Stretching zero-point energy of cyanoacetaldehyde

Consider the 7 bonds of cyanoacetaldehyde (SMILES N#CCC=O), with the dihedral O–C–C–C near 160°, leaving out all other motion: 1 is C–N (1.158 Å, a = 2.15 Å⁻¹); 2 is C–C (1.460 Å, a = 1.83 Å⁻¹); 3 is C–C (1.536 Å, a = 1.91 Å⁻¹); 4 is C–O (1.199 Å, a = 2.21 Å⁻¹); 5 is C–H (1.102 Å, a = 1.93 Å⁻¹); 6 is C–H (1.106 Å, a = 1.94 Å⁻¹); 7 is C–H (1.119 Å, a = 1.98 Å⁻¹). With Δrᵢ a bond's extension and aᵢ its Morse parameter, let xᵢ = aᵢΔrᵢ ∈ ℝ, pᵢ = −i∂/∂xᵢ and yᵢ = 1 − exp(−xᵢ). Wilson's kinetic matrix and B3LYP/def2-SVP force constants, rounded and without couplings under 0.4%, give symmetric matrices g and f. In cm⁻¹, H = p·gp + y·fy, with

p·gp = 12.1p₁² + 9.41p₂² + 10.2p₃² + 12p₄² + 67.5p₅² + 68.2p₆² + 71.1p₇² − 11p₁p₂ − 4p₂p₃ − 3.6p₂p₅ − 3.3(p₂p₆ + p₃p₅) − 6.3p₃p₄ − 3.1p₃p₆ − 4.6p₃p₇ − 6.6p₄p₇ − 3p₅p₆,
y·fy = 109000y₁² + 40700y₂² + 26500y₃² + 74500y₄² + 35800y₅² + 34400y₆² + 30400y₇² + 1400(y₁y₂ + y₃y₇) − 1200y₁y₃ + 3700y₂y₃ + 1300y₂y₅ + 1500y₂y₆ + 10000y₃y₄ + 650y₃y₅ + 1100y₃y₆ + 6100y₄y₇ + 370y₅y₆.

Bound its lowest eigenvalue E. All claims are about this model, not about experiment.

Bounds, including any figure marked "at least", are rounded outwards (lower ones down, upper ones up); within lower bounds, ε and d·η/2 are rounded up, and the bonds' energies down. The percentages below come from the printed numbers.

Uncoupled, each bond would be a Morse oscillator with energy √(gᵢᵢfᵢᵢ) − gᵢᵢ/4, in all 1145.409 + 616.507 + 517.354 + 942.516 + 1537.635 + 1514.642 + 1452.409 = 7726.472. Since |2gᵢⱼpᵢpⱼ| ≤ ε(gᵢᵢpᵢ² + gⱼⱼpⱼ²) for ε = |gᵢⱼ|/√(gᵢᵢgⱼⱼ), and likewise for f, paying for the cross terms leaves the shares (0.484, 0.141, 0.302, 0.602, 0.842, 0.852, 0.801) of the gᵢᵢ and (0.977, 0.893, 0.763, 0.822, 0.965, 0.954, 0.91) of the fᵢᵢ. So E ≥ 788.26 + 219.26 + 248.79 + 663.31 + 1387.03 + 1366.38 + 1240.94 = 5913.97, and with one quantum in bond 2 the next level is at least 6350.51.

Completing a square with any vector field F(x) gives p·gp ≥ div F − F·g⁻¹F. Take F = N(y − η) for a matrix N with diagonal d, so that div F = Σdᵢ(1 − yᵢ), and put η = f⁻¹d/2. What remains is a quadratic form, and

E ≥ tr N − d·η/2 whenever f − Nᵀg⁻¹N ⪰ 0.

For N = diag(800.5, 272.3, 295.6, 782.8, 1448, 1436.8, 1372.8) that matrix has the pivots 35200, 22700, 15300, 15900, 3140, 1800, 1.93, and E ≥ 6408.8 − 48.45. The choice N = √(gf) makes the matrix vanish. Its trace is half the sum of the harmonic frequencies 876.0, 1091.6, 1870.2, 2395.5, 2934.4, 3050.2, 3120.7, which before their rounding is at least 7669.31. It has d = (1127.07, 570.41, 491.59, 930.12, 1553.53, 1530.74, 1465.85) and η = (0.00517, 0.00587, 0.00673, 0.00483, 0.0214, 0.0219, 0.0235), whose unrounded values give d·η/2 ≤ 59.09.

From above, take the product of exp(−bᵢ(1 − mᵢ)xᵢ + bᵢyᵢ), with b = (94.91, 65.77, 50.97, 78.79, 23.03, 22.46, 20.68) and means ⟨y⟩ = m = (0.00527, 0.00644, 0.00722, 0.0049, 0.0214, 0.0219, 0.0235). Its energy is 3834.77 (kinetic) + 3834.55 (variances) + 59.87 (m·fm). Ritz's method multiplies it by polynomials in y. Each distance below is to the best opposite bound, 7610.22 or 7610.59, relative to the anharmonic correction 59.09.

method | bound | distance | time
N diagonal | ≥ 6360.35 | 2120% | 40 ms
N on bonds that meet (27 entries) | ≥ 7571.6 | 66% | 50 ms
N full (49 entries) | ≥ 7610.22 | 0.63% | 40 ms
degree 0 (1 function) | ≤ 7729.2 | 201% | 60 ms
degree 2 (36 functions) | ≤ 7619.0 | 15% | 80 ms
degree 4 (330 functions) | ≤ 7611.21 | 1.7% | 80 ms
degree 6 (1716 functions) | ≤ 7610.63 | 0.69% | 200 ms
degree 8 (6435 functions) | ≤ 7610.59 | 0.63% | 500 ms

Temple's inequality cannot start, since 6350.51 is 1260 below the trial energy. So 7610.22 ≤ E ≤ 7610.59 for cyanoacetaldehyde, and the uncoupled value is too high by at least 110.

Forcing some entries of N to zero, and maximizing its trace again, shows what the 5 kinds of pair with the largest |NᵢⱼNⱼᵢ| are worth; the loss is the fall in the lower bound. Couplings are relative to the geometric mean of the diagonal, and the correlation of the y's is the Ritz state's.

pairs | bonds | in g | in f | correlation | loss
(1,2) | C–N, C–C | −0.515 | 0.011 | −0.272 | 440
(3,4) | C–C, C–O | −0.285 | 0.113 | −0.194 | 130
(2,3) | C–C, C–C | −0.204 | 0.056 | −0.146 | 74
(3,7) | C–C, C–H | −0.085 | 0.025 | −0.046 | 51
(4,7) | C–O, C–H | −0.113 | 0.064 | −0.085 | 53

For other masses, recalculate the full N, and the Ritz value at degree 8 with b and m adapted to the new g. A deuteron on bond 5 makes g₅₅ = 36.37 and 7202.13 ≤ E ≤ 7202.50. A deuteron on bond 6 makes g₆₆ = 36.75 and 7208.55 ≤ E ≤ 7208.92. A deuteron on bond 7 makes g₇₇ = 38.34 and 7222.26 ≤ E ≤ 7222.63. In this model deuterium therefore prefers bond 5 (C–H), by at least 6.0 cm⁻¹.

Gaps and ratios use the printed bounds unless stated. Intermediate decimals and uncertified values are each rounded from full precision. The final lower bound is that of the full N, kept to eight decimals.